Inner projections for two particles in a three-dimensional trap, with Rydberg-dressed repulsion

Two particles in ℝ³ have H = ½(p₁² + p₂² + r₁² + r₂²) + V in oscillator units, with V = 50/(1 + r⁶) at distance r. E is the lowest level with relative angular momentum 0 (as for bosons) and an unexcited centre of mass.

Bounds are rounded outwards (lower ones down, upper ones up). Gaps come from the printed numbers.

Write the state as f(r) times the free exp(−r²/4). On f, H = 3 + K + V, and means ⟨…⟩ have the weight r² exp(−r²/2). Here Krᵏ = k rᵏ − k(k + 1) rᵏ⁻², so Kr² = −6 + 2r² and Kr³ = −12r + 3r³. Its levels are 0, 2, 4, … ⟨Krᵏ⟩ = 0 and ⟨r⟩ = μ = 2√(2/π) ≈ 1.595769 give ⟨r²⟩ = 3, ⟨r³⟩ = 4μ, ⟨r⁴⟩ = 15, ⟨r⁵⟩ = 24μ, ⟨r⁶⟩ = 105, ⟨r⁷⟩ = 192μ, ⟨r⁸⟩ = 945, ⟨r⁹⟩ = 1920μ, ⟨r¹⁰⟩ = 10395, ⟨r¹¹⟩ = 23040μ and ⟨r¹²⟩ = 135135.

Schwarz's inequality gives V ≥ |g⟩⟨g|/⟨g²/V⟩ for any g. Choosing g = (K − ε)f makes this weaker repulsion solvable: it lifts as many of K's levels above ε as the quadratic form G = ⟨fg⟩ + ⟨g²/V⟩ has negative directions. Try f = 1, with Kf = 0 and 1/V = (1 + r⁶)/50:
⟨(1 + r⁶)f²⟩ = ⟨1 + r⁶⟩ = 1 + 105 = 106.
So G = (53/25)ε² − ε, negative from 0 to 0.472. Hence E − 3 ≥ 0.471.

At ε = 1.488, one level must be lifted:
f = 1 − 1.2r² + 0.084r³
g = 5.712 − 1.008r − 0.6144r² + 0.127008r³
⟨fg⟩ ≈ ⟨5.712 − 1.008r − 7.4688r² + 1.816416r³ + 0.652608r⁴ − 0.2040192r⁵ + 0.010668672r⁶⟩ ≈ −3.61290
⟨g²/V⟩ ≈ ⟨0.65253888 − 0.23030784r − 0.12005683r² + 0.053791396r³ + 0.0024287846r⁴ − 0.0031213486r⁵ + 0.6528615r⁶ − 0.23030784r⁷ − 0.12005683r⁸ + 0.053791396r⁹ + 0.0024287846r¹⁰ − 0.0031213486r¹¹ + 0.00032262064r¹²⟩ ≈ 3.61200.
G ≈ −0.00090 < 0, so E − 3 ≥ 1.488. Bazley's projection on 1, 2, 4, 8 and 16 of K's eigenfunctions gives 0.471, 1.232, 1.500, 1.520 and 1.5593.

Building f from the first n of 1, r², r³, …, with Rayleigh–Ritz in the same, encloses E − 3. Gaps are relative to V's shift of this level, about 1.56.
n | lower | upper | gap | time
2 | 1.23 | 1.66 | 28% | 8 ms
3 | 1.48 | 1.62 | 9.0% | 0.25 s
4 | 1.488 | 1.574 | 5.5% | 0.12 s
6 | 1.544 | 1.564 | 1.3% | 20 ms
8 | 1.5553 | 1.5619 | 0.42% | 30 ms
12 | 1.56047 | 1.56130 | 0.053% | 70 ms
16 | 1.56108 | 1.56124 | 0.010% | 0.13 s
24 | 1.561209 | 1.561225 | 0.0010% | 0.27 s
So 4.561209 ≤ E ≤ 4.561225.